Bazley's bounds for two charged anyons with statistics parameter 1/3 in a trap

Two anyons in a plane gain the phase exp(iπα), α = 1/3, on exchange, and their wavefunction vanishes at contact. They have H = ½(p₁² + p₂² + r₁² + r₂²) + V in oscillator units, with V = 2/r at distance r. E is the lowest level with relative angular momentum 2 + α and an unexcited centre of mass.

Bounds are rounded outwards (lower ones down, upper ones up). Gaps and other percentages come from the printed numbers.

Write the state as f(r) times the free r^(7/3) exp(−r²/4). On f, H = 13/3 + K + V, and means ⟨…⟩ have the weight r^(17/3) exp(−r²/2). Here Krᵏ = k rᵏ − k(k + 14/3) rᵏ⁻², so Kr² = −40/3 + 2r² and Kr⁴ = −(104/3)r² + 4r⁴. ⟨Krᵏ⟩ = 0 and ⟨r⟩ = μ = √2 Γ(23/6)/Γ(10/3) ≈ 2.487298 give ⟨r⁻¹⟩ = (3/17)μ, ⟨r²⟩ = 20/3, ⟨r³⟩ = (23/3)μ, ⟨r⁴⟩ = 520/9, ⟨r⁵⟩ = (667/9)μ, ⟨r⁶⟩ = 16640/27, ⟨r⁷⟩ = (23345/27)μ, ⟨r⁸⟩ = 632320/81 and ⟨r⁹⟩ = (957145/81)μ.

K has eigenfunctions f₀ = 1, f₁ = 1 − (3/20)r² and f₂ = 1 − (3/10)r² + (9/520)r⁴, at 0, 2 and 4, and ⟨f₁²⟩ = ⟨1 − (3/10)r² + (9/400)r⁴⟩ = 1 − 2 + 13/10 = 3/10 and ⟨f₂²⟩ = ⟨1 − (3/5)r² + (81/650)r⁴ − (27/2600)r⁶ + (81/270400)r⁸⟩ = 1 − 4 + 36/5 − 32/5 + 152/65 = 9/65. If P projects on the first n, Schwarz's inequality gives Bazley's V ≥ P(PV⁻¹P)⁻¹P. K plus this smaller operator is an n × n matrix with all other levels untouched, so its levels are lower bounds. V⁻¹ = r/2 needs
⟨f₀|r|f₀⟩ = ⟨r⟩ = μ
⟨f₀|r|f₁⟩ = ⟨r − (3/20)r³⟩ = μ − (23/20)μ = −(3/20)μ
⟨f₁|r|f₁⟩ = ⟨r − (3/10)r³ + (9/400)r⁵⟩ = μ − (23/10)μ + (667/400)μ = (147/400)μ
⟨f₀|r|f₂⟩ = ⟨r − (3/10)r³ + (9/520)r⁵⟩ = μ − (23/10)μ + (667/520)μ = −(9/520)μ
⟨f₁|r|f₂⟩ = ⟨r − (9/20)r³ + (81/1300)r⁵ − (27/10400)r⁷⟩ = μ − (69/20)μ + (6003/1300)μ − (4669/2080)μ = −(801/10400)μ
⟨f₂|r|f₂⟩ = ⟨r − (3/5)r³ + (81/650)r⁵ − (27/2600)r⁷ + (81/270400)r⁹⟩ = μ − (23/5)μ + (6003/650)μ − (4669/520)μ + (191429/54080)μ = (53073/270400)μ.
Normalized, V⁻¹ ≈ [[1.244, −0.3406, −0.05785], [−0.3406, 1.523, −0.4700], [−0.05785, −0.4700, 1.763]], which is inverted before rounding.
n = 1 gives the level 2/(μ) ≈ 0.804 < 2, so E − 13/3 ≥ 0.804.
For n = 2, inverting and adding K gives [[0.8565, 0.1915], [0.1915, 2.6992]], with lowest eigenvalue 1.77785 − √(0.92135² + 0.1915²) ≈ 0.837 < 4, so E − 13/3 ≥ 0.836.
For n = 3, inverting and adding K gives [[0.8687, 0.2212, 0.0875], [0.2212, 2.7715, 0.2129], [0.0875, 0.2129, 4.6269]], with lowest eigenvalue 0.842 < 6, so E − 13/3 ≥ 0.842.

From above, ⟨1/r − (3/20)r⟩ = (3/17)μ − (3/20)μ = (9/340)μ and ⟨1/r − (3/10)r + (9/400)r³⟩ = (3/17)μ − (3/10)μ + (69/400)μ = (333/6800)μ give the Ritz matrix [[0.8779, 0.2404], [0.2404, 2.8120]], with lowest eigenvalue 1.84495 − √(0.96705² + 0.2404²) ≈ 0.848. Here are the bounds on E − 13/3, with gaps relative to V's shift of this level, about 0.846.
n | lower | upper | gap
1 | 0.804 | 0.878 | 8.7%
2 | 0.836 | 0.849 | 1.5%
4 | 0.8440 | 0.8461 | 0.25%
8 | 0.84549 | 0.84583 | 0.040%
16 | 0.845746 | 0.845797 | 0.0060%
32 | 0.8457864 | 0.8457937 | 0.00086%
The last step divides the gap by 0.0060/0.00086 ≈ 7.0 ≈ 2^2.8, and 95% of the rest is the lower bound's, measured from the middle of the final enclosure. Even functions miss the cusp f′(0)/f(0) = 6/17. Inner projections and Rayleigh–Ritz on 4 powers of r, odd ones included (10 ms), give 0.845793316 ≤ E − 13/3 ≤ 0.845793356. Altogether 5.179126649 ≤ E ≤ 5.179126690.